A sum of squares for a Heisenberg magnet on a graph of five sites and six bonds

Site i has spin sᵢ and spin vector Sᵢ (ħ = 1). Enclose the lowest eigenvalue E₀ of
  H = 3S₁·S₂ + 3S₁·S₃ + 3S₂·S₃ + 3S₂·S₄ + 4S₃·S₄ + 4S₃·S₅, with all spins 1/2

Bounds are rounded outwards (lower ones down, upper ones up). Percentages come from the rounded numbers as printed.

The aim is to write the energy as a constant plus squares A†A, whose means cannot be negative. Write [i j] for 4Sᵢ·Sⱼ. For spins ½, [i j]² = 3 − 2[i j] and [i j][j k] + [j k][i j] = 2[i k]. Let K = 4H = 3[1 2] + 3[1 3] + 3[2 3] + 3[2 4] + 4[3 4] + 4[3 5], and take
  A₁ = 2 + [1 2] − [1 5] + [4 5]
    A₁² = 13 + 2[1 2] − 6[1 5] + 2[4 5] − 2[2 5] + 2[1 2][4 5] − 2[1 4]
  A₂ = 8 + 2[1 2] + 2[2 4] − [4 5]
    A₂² = 91 + 24[1 2] + 24[2 4] − 18[4 5] + 8[1 4] − 4[1 2][4 5] − 4[2 5]
  A₃ = 11 + 2[1 3] + 2[2 3] + 3[3 4] + 3[3 5]
    A₃² = 199 + 36[1 3] + 36[2 3] + 48[3 4] + 48[3 5] + 8[1 2] + 12[1 4] + 12[1 5] + 12[2 4] + 12[2 5] + 18[4 5]
Let W = 2A₁² + A₂² + A₃², and compare it with the energy term by term:
operator | coefficient in W | in 12K
[1 2] | 2·2 + 24 + 8 = 36 | 36
[1 3] | 36 | 36
[2 3] | 36 | 36
[2 4] | 24 + 12 = 36 | 36
[3 4] | 48 | 48
[3 5] | 48 | 48
[1 5] | 2·(−6) + 12 = 0 | 0
[4 5] | 2·2 − 18 + 18 = 4 | 0
[2 5] | 2·(−2) − 4 + 12 = 4 | 0
[1 2][4 5] | 2·2 − 4 = 0 | 0
[1 4] | 2·(−2) + 8 + 12 = 16 | 0
1 | 2·13 + 91 + 199 = 316 | 0
So 12K = W − 316 − 4[4 5] − 4[2 5] − 16[1 4]. As ⟨W⟩ ≥ 0 and each bracket is −3 or 1, 4E₀ ≥ (−316 − 4 − 4 − 16)/12 = −85/3 ≥ −28.3334.

For an upper bound, take 2a − 2b + c, where a = (1,2)(3,4), b = (2,4)(3,5), c = (1,4)(2,5) are products of singlets (↑↓ − ↓↑)/√2, with the free spin up. Between two of them, Sᵢ·Sⱼ is −3/4 or 3/4 times the overlap if their bonds link i to j in an odd or even number of steps, and otherwise 0. So
  ⟨a|H|a⟩ = (3/4)(−3 − 4) = −21/4
  ⟨a|b⟩ = −1/4, ⟨a|H|b⟩ = (−3/16)(−3 − 3 + 3 − 3 − 4 − 4) = 21/8
  ⟨a|c⟩ = −1/4, ⟨a|H|c⟩ = (−3/16)(−3 + 3 − 3 + 3 − 4 + 4) = 0
  ⟨b|H|b⟩ = (3/4)(−3 − 4) = −21/4
  ⟨b|c⟩ = 1/4, ⟨b|H|c⟩ = (3/16)(3 + 3 + 3 − 3 − 4 − 4) = −3/8
  ⟨c|H|c⟩ = (3/4)(0) = 0
and ⟨H⟩ = [4·(−21/4) − 8·(21/8) + 4·(−21/4) − 4·(−3/8)]/[4 − 8·(−1/4) + 4·(−1/4) + 4 − 4·(1/4) + 1] = −41/6 ≤ −6.8333.

Hence −7.0834 ≤ E₀ ≤ −6.8333, a gap of 3.7% of the trial energy's depth below the spectrum's mean (at 0). Numerically (uncertified) E₀ ≈ −6.8715, so the lower bound has 85% of the slack.